The curvature of the energy in N for hard-core bosons on a graph of seven sites and 16 bonds

The bonds ⟨ij⟩ are 1–2, 1–3, 1–4, 1–5, 1–6, 2–5, 2–6, 2–7, 3–5, 3–6, 3–7, 4–5, 4–6, 4–7, 5–7, 6–7. N bosons, at most one to a site, have H = Σ [V nᵢnⱼ − t(bᵢ†bⱼ + bⱼ†bᵢ)]. With E(N) the lowest eigenvalue, is G = E(N + 1) + E(N − 1) − 2E(N) positive?
  (a) N = 5; t = 1; V = 1
  (b) N = 5; t = 1; V = −2 on 1–5, 1–6, 5–7, 6–7 and 4 elsewhere

Bounds are rounded outwards (lower ones down, upper ones up). Percentages come from the rounded numbers as printed.

(a) Take N = 4. No off-diagonal element is positive, so by Perron–Frobenius some ground state is nonnegative and has every symmetry. Up to the site permutations (1 5 7 6), (1 7), (2 3) and (2 4), the amplitudes (with their weights) are ψ₁ on 1111000 (4), ψ₂ on 1110100 (12), ψ₃ on 1110001 (6), ψ₄ on 1100110 (12), ψ₅ on 1000111 (1). The weight w counts the configurations that share an amplitude. H is symmetric for the squared norm Σ wψ², and ⟨H⟩ = Σ wψ(Hψ)/Σ wψ². On the amplitudes, H acts as
  (Hψ)₁ = ψ₁ − 6ψ₂ − 3ψ₃
  (Hψ)₂ = −2ψ₁ + 5ψ₂ − 2ψ₃ − 4ψ₄
  (Hψ)₃ = −2ψ₁ − 4ψ₂ + 4ψ₃ − 4ψ₄
  (Hψ)₄ = −4ψ₂ − 2ψ₃ + 3ψ₄ − ψ₅
  (Hψ)₅ = −12ψ₄ + 4ψ₅
For any positive ψ, the lowest level is a weighted average of the entry-by-entry ratios Hψ/ψ, as the overlap of ψ with that nonnegative ground state shows. So the least ratio is a lower bound (Barta), while ⟨H⟩ is an upper bound. ψ = (37, 22, 28, 22, 30) gives Hψ = (−179, −108, −138, −108, −144), with ratios of about −4.84, −4.91, −4.93, −4.91, −4.8. The least gives E(4) ≥ −69/14 ≥ −4.9286, and ⟨H⟩ = (−26492 − 28512 − 23184 − 28512 − 4320)/(5476 + 5808 + 4704 + 5808 + 900) ≤ −4.8916.

Take N = 5. The amplitudes (with their weights) are ψ₁ on 1111100 (4), ψ₂ on 1111001 (2), ψ₃ on 1110110 (12), ψ₄ on 1100111 (3). Now
  (Hψ)₁ = 7ψ₁ − 2ψ₂ − 6ψ₃
  (Hψ)₂ = −4ψ₁ + 6ψ₂ − 6ψ₃
  (Hψ)₃ = −2ψ₁ − ψ₂ + 6ψ₃ − 2ψ₄
  (Hψ)₄ = −8ψ₃ + 8ψ₄
ψ = (22, 30, 17, 17) gives Hψ = (−8, −10, −6, 0), with ratios of about −0.36, −0.33, −0.35, 0. The least gives E(5) ≥ −4/11 ≥ −0.3637, and ⟨H⟩ = (−704 − 600 − 1224)/(1936 + 1800 + 3468 + 867) = −2528/8071 ≤ −0.3132.

Take N = 6. The amplitudes (with their weights) are ψ₁ on 1111110 (4), ψ₂ on 1110111 (3). Now
  (Hψ)₁ = 9ψ₁ − 3ψ₂
  (Hψ)₂ = −4ψ₁ + 12ψ₂
ψ = (29, 22) gives Hψ = (195, 148), with ratios of about 6.72, 6.73. The least gives E(6) ≥ 195/29 ≥ 6.7241, and ⟨H⟩ = (22620 + 9768)/(3364 + 1452) = 8097/1204 ≤ 6.7251.

Hence G ≥ 6.7241 − 4.9286 − 2·(−0.3132) = 2.4219 and G ≤ 6.7251 − 4.8916 − 2·(−0.3637) = 2.5609, a range of 5.6% of the uncertified numerical value 2.463. So G > 0, and at any chemical potential μ strictly between 4.6154 and 7.0373, E − μN is lower at N = 5 than at 4 or 6.

(b) Take N = 4. Up to the site permutations (1 5 7 6), (1 7), (2 3) and (2 4), the amplitudes (with their weights) are ψ₁ on 1111000 (4), ψ₂ on 1110100 (12), ψ₃ on 1110001 (6), ψ₄ on 1100110 (12), ψ₅ on 1000111 (1). Now
  (Hψ)₁ = 10ψ₁ − 6ψ₂ − 3ψ₃
  (Hψ)₂ = −2ψ₁ + 14ψ₂ − 2ψ₃ − 4ψ₄
  (Hψ)₃ = −2ψ₁ − 4ψ₂ + 16ψ₃ − 4ψ₄
  (Hψ)₄ = −4ψ₂ − 2ψ₃ + 6ψ₄ − ψ₅
  (Hψ)₅ = −12ψ₄ − 8ψ₅
ψ = (1, 1, 1, 3, 38) gives Hψ = (1, −2, −2, −26, −340), with ratios of about 1, −2, −2, −8.67, −8.95. The least gives E(4) ≥ −170/19 ≥ −8.9474, and ⟨H⟩ = (4 − 24 − 12 − 936 − 12920)/(4 + 12 + 6 + 108 + 1444) = −6944/787 ≤ −8.8233.

Take N = 5. The amplitudes (with their weights) are ψ₁ on 1111100 (4), ψ₂ on 1111001 (2), ψ₃ on 1110110 (12), ψ₄ on 1100111 (3). Now
  (Hψ)₁ = 22ψ₁ − 2ψ₂ − 6ψ₃
  (Hψ)₂ = −4ψ₁ + 24ψ₂ − 6ψ₃
  (Hψ)₃ = −2ψ₁ − ψ₂ + 18ψ₃ − 2ψ₄
  (Hψ)₄ = −8ψ₃ + 8ψ₄
ψ = (1, 1, 2, 10) gives Hψ = (8, 8, 13, 64), with ratios 8, 8, 6.5, 6.4. The least gives E(5) ≥ 32/5 = 6.4, and ⟨H⟩ = (32 + 16 + 312 + 1920)/(4 + 2 + 48 + 300) = 380/59 ≤ 6.4407.

Take N = 6. The amplitudes (with their weights) are ψ₁ on 1111110 (4), ψ₂ on 1110111 (3). Now
  (Hψ)₁ = 30ψ₁ − 3ψ₂
  (Hψ)₂ = −4ψ₁ + 24ψ₂
ψ = (2, 5) gives Hψ = (45, 112), with ratios 22.5, 22.4. The least gives E(6) ≥ 112/5 = 22.4, and ⟨H⟩ = (360 + 1680)/(16 + 75) = 2040/91 ≤ 22.4176.

Hence G ≥ 22.4 − 8.9474 − 2·6.4407 = 0.5712 and G ≤ 22.4176 − 8.8233 − 2·6.4 = 0.7943, a range of 33% of the numerical value 0.666. So G > 0, and at any chemical potential μ strictly between 15.3881 and 15.9593, E − μN is lower at N = 5 than at 4 or 6.